Casimir bounds for Fe₅Mn₂ as a pair of butterflies sharing a body site

Sites 1, 3 are Mn²⁺ (s = 5/2); sites 2, 4, 5, 6, 7 are Fe³⁺ (s = 5/2). H = Σ J Sᵢ·Sⱼ over 10 bonds (model values, cm⁻¹):
J = 60 on 2–4, 2–5, 2–6, 2–7
J = 20 on 1–2, 2–3
J = 10 on 1–4, 1–5, 3–6, 3–7
Bound E₀, the lowest of its 279,936 energies, by splitting H into solvable pieces.

Bounds are rounded outwards (lower ones down, upper ones up). Gaps, the slack and its shares come from the printed numbers.

If H is a sum of pieces, E₀ is at least the sum of their lowest eigenvalues. S(A) sums the spins on the sites A, so S(A)² = Σ s(s+1) + 2Σ Sᵢ·Sⱼ. Two such spins of sizes a and b, coupled to c (written a ⊗ b → c), have S(A)·S(B) = [c(c+1) − a(a+1) − b(b+1)]/2. Images are under the 8 symmetries generated by (6 7), (4 5) and (1 3)(4 6)(5 7).

Minimizing each bond, E₀ ≥ −2×20×(5/2)×(5/2 + 1) − 4×10×(5/2)×(5/2 + 1) − 4×60×(5/2)×(5/2 + 1) = −2800. That would need S₂·S(1,3…7) = −6×8.75 = −52.5, below its minimum −40.

A star is a site with some of its neighbours. A linear program shares the couplings among stars:
  20 S₂·S(1,3…7) ≥ −20×(5/2)×(15 + 1) = −800
  40 S₂·S(4,5,6,7) ≥ −40×(5/2)×(10 + 1) = −1100
  10 S₁·S(4,5) ≥ −10×(5/2)×(5 + 1) = −150; likewise S₃·S(6,7)
Pairs in several pieces get their full J: 40 + 20 = 60 on 2–4 (and pairs equivalent by symmetry). So E₀ ≥ −800 − 1100 − 2×150 = −2200. No weights do better: ⟨Sᵢ·Sⱼ⟩ = −6.25 on 1–2, 2–3; −7.5 on 1–4, 1–5, 3–6, 3–7; −6.875 on 2–4, 2–5, 2–6, 2–7 obeys all such inequalities at this energy. But it makes S(1,2,4)² = 26.25 + 2×(−6.25 − 7.5 − 6.875) = −15, below its minimum 0.75.

Adding triangles:
  50 S₂·S(4,5,6,7) ≥ −50×(5/2)×(10 + 1) = −1375
  5 S(1,2,4)² ≥ 5×(1/2)×(3/2) = 3.75; likewise S(1,2,5)², S(2,3,6)² and S(2,3,7)²
Pairs in several pieces get their full J: 2×10 = 20 on 1–2; 50 + 10 = 60 on 2–4 (and pairs equivalent by symmetry). Subtract the squares' s(s+1) terms, 60×8.75 = 525. So E₀ ≥ −1375 + 4×3.75 − 525 = −1885. Bicliques such as S(1,2)·S(4,5) gain nothing.

S(A)², S(B)² and S(A)·S(B) commute, so mixed pieces are solvable too, bonded or not:
  20 S₂·S(1,4,5,6,7) + 2.5 S(1,4,5,6,7)² is least at 5/2 ⊗ 19/2 → 7: 20×(−26.25) + 2.5×99.75 = −275.625 [2 images]
  20 S₂·S(4,5,6,7) ≥ −20×(5/2)×(10 + 1) = −550
  −5 S₄·S(3,6,7) + 1.25 S(3,6,7)² is least at 5/2 ⊗ 9/2 → 7: −5×11.25 + 1.25×24.75 = −25.3125 [4 images]
  −15 S₄·S₅ ≥ −15×(5/2)×(5/2) = −93.75; likewise S₆·S₇
Pairs in several pieces get their full J: 5 + 2×2.5 = 10 on 1–4; 5 − 5 = 0 on 1–6; 3×20 = 60 on 2–4; 2×5 + 2×2.5 − 15 = 0 on 4–5; 2×5 − 2×5 = 0 on 4–6 (and pairs equivalent by symmetry). Subtract the squares' s(s+1) terms, 40×8.75 = 350. So E₀ ≥ −2×275.625 − 550 − 4×25.3125 − 2×93.75 − 350 = −1740.

Any state's mean energy bounds E₀ from above. A collinear state with 2 down frustrates 1–4, 1–5, 3–6, 3–7 and gives −4×375 − 2×125 + 4×62.5 = −1500. In a coupled state Sᵢ acts as gᵢS(A) (projection theorem), with g = 1 at first. Joining A to B adds the energy K times the product S(A)·S(B), where K = Σ J gᵢgⱼ over the bonds between them:
  Align S(1,2,3) to 15/2: g = 1/3, inner bonds 2×20×6.25 = 250.
  Align S(4,5,6,7) to 10: g = 1/4.
  S(1,2,3) with S(4,5,6,7), 15/2 ⊗ 10 → 5/2: product (8.75 − 63.75 − 110)/2 = −82.5, K = 4×10×(1/4)×(1/3) + 4×60×(1/4)×(1/3) = 70/3, energy −1925.
So E₀ ≤ 250 − 1925 = −1675, with S = 5/2.

method | certified E₀ | relative gap to −1686.0
10 bonds | ≥ −2800.0 | 66%
+ 69 stars | ≥ −2200.0 | 30%
+ 4 triangles | ≥ −1885.0 | 12%
+ 2 bicliques | ≥ −1885.0 | 12%
9 pieces as above | ≥ −1740.0 | 3.2%
SDP, ⟨O†O⟩ ≥ 0 for O linear in the spins (7 moments, <0.1 s) | ≥ −2129.2 | 26%
SDP, O quadratic (61 moments, <0.1 s) | ≥ −1687.7 | 0.10%
collinear | ≤ −1500.0 | 11%
coupled | ≤ −1675.0 | 0.65%
matrix-product state (35 multiplets kept, S = 9/2, 2 s) | ≤ −1686.0 | 0

Uncertified ⟨Sᵢ·Sⱼ⟩, averaged over images, in the matrix-product state (coupled state in brackets): 4.00 (6.25) on 1–2, −5.36 (−6.88) on 1–4, −6.80 (−6.88) on 2–4. The last split's slack, −1686 + 1740 = 54, divides among its pieces by how far their means in that state (from unrounded correlations) exceed their minima:
piece | mean | minimum | share with images
−5 S₄·S(3,6,7) + 1.25 S(3,6,7)² | −19.2 | −25.3125 | 45%
20 S₂·S(1,4,5,6,7) + 2.5 S(1,4,5,6,7)² | −264 | −275.625 | 43%
20 S₂·S(4,5,6,7) | −543.8 | −550 | 11%
−15 S₄·S₅ | −93.75 | −93.75 | 0%
Rounding makes the shares total 99%.